A sum of squares for a Heisenberg magnet on a square pyramid

Site i has spin sᵢ and spin vector Sᵢ (ħ = 1). Enclose the lowest eigenvalue E₀ of
  H = 3S₁·S₂ + 3S₁·S₄ + 2S₁·S₅ + 3S₂·S₃ + 2S₂·S₅ + 2S₃·S₄ + 3S₃·S₅ + 3S₄·S₅, with all spins 1/2

Bounds are rounded outwards (lower ones down, upper ones up). Percentages come from the rounded numbers as printed.

The aim is to write the energy as a constant plus squares A†A, whose means cannot be negative. Write [i j] for 4Sᵢ·Sⱼ. For spins ½, [i j]² = 3 − 2[i j] and [i j][j k] + [j k][i j] = 2[i k]. H is unchanged by the site permutation (1 2)(3 4). Average the ground state over the group that this generates, and write ≃ between operators that then have equal means. Let K = 4H ≃ 3[1 2] + 6[1 4] + 4[1 5] + 2[3 4] + 6[3 5], and take
  A₁ = 16 + 4[1 2] + 5[2 3] + 3[2 5] + 2[3 5] − [4 5]
    A₁² = 421 + 96[1 2] + 122[2 3] + 98[2 5] + 86[3 5] − 34[4 5] + 40[1 3] + 24[1 5] + 16[1 2][3 5] − 8[1 2][4 5] − 10[2 3][4 5] − 6[2 4] − 4[3 4] ≃ 421 + 96[1 2] + 122[1 4] + 122[1 5] + 52[3 5] + 34[1 3] + 8[1 2][3 5] − 10[1 4][3 5] − 4[3 4]
  A₂ = 12 + [1 4] + [2 3] + 3[3 4] + 2[3 5] + 3[4 5]
    A₂² = 216 + 22[1 4] + 22[2 3] + 66[3 4] + 58[3 5] + 66[4 5] + 2[1 4][2 3] + 6[1 3] + 4[1 4][3 5] + 6[1 5] + 6[2 4] + 4[2 5] + 6[2 3][4 5] ≃ 216 + 44[1 4] + 66[3 4] + 124[3 5] + 2[1 4][2 3] + 12[1 3] + 10[1 4][3 5] + 10[1 5]
  A₃ = 2[1 2] + 3[1 3] + 2[1 5] − 2[3 5]
    A₃² = 63 − 8[1 2] + 12[2 3] + 8[2 5] − 8[1 2][3 5] − 26[1 3] + 4[3 5] − 20[1 5] ≃ 63 − 8[1 2] + 12[1 4] − 12[1 5] − 8[1 2][3 5] − 26[1 3] + 4[3 5]
Let W = A₁² + A₂² + A₃², and compare it with the energy term by term:
operator | coefficient in W | in 30K
[1 2] | 96 − 8 = 88 | 90
[1 4] | 122 + 44 + 12 = 178 | 180
[1 5] | 122 + 10 − 12 = 120 | 120
[3 4] | −4 + 66 = 62 | 60
[3 5] | 52 + 124 + 4 = 180 | 180
[1 3] | 34 + 12 − 26 = 20 | 0
[1 2][3 5] | 8 − 8 = 0 | 0
[1 4][3 5] | −10 + 10 = 0 | 0
[1 4][2 3] | 2 | 0
1 | 421 + 216 + 63 = 700 | 0
So 30K ≃ W − 700 + 2[1 2] + 2[1 4] − 2[3 4] − 20[1 3] − 2[1 4][2 3]. As ⟨W⟩ ≥ 0 and each bracket is −3 or 1, 4E₀ ≥ (−700 − 6 − 6 − 2 − 20 − 18)/30 = −376/15 ≥ −25.0667.

For an upper bound, take 4a − 3b, where a = (1,4)(2,3), b = (1,2)(3,4) are products of singlets (↑↓ − ↓↑)/√2, with the free spin up. Between two of them, Sᵢ·Sⱼ is −3/4 or 3/4 times the overlap if their bonds link i to j in an odd or even number of steps, and otherwise 0. So
  ⟨a|H|a⟩ = (3/4)(−3 − 3) = −9/2
  ⟨a|b⟩ = −1/2, ⟨a|H|b⟩ = (−3/8)(−3 − 3 − 3 − 2) = 33/8
  ⟨b|H|b⟩ = (3/4)(−3 − 2) = −15/4
and ⟨H⟩ = [16·(−9/2) − 24·(33/8) + 9·(−15/4)]/[16 − 24·(−1/2) + 9] = −819/148 ≤ −5.5337.

Hence −6.2667 ≤ E₀ ≤ −5.5337, a gap of 13% of the trial energy's depth below the spectrum's mean (at 0). Numerically (uncertified) E₀ ≈ −5.5915, so the lower bound has 92% of the slack.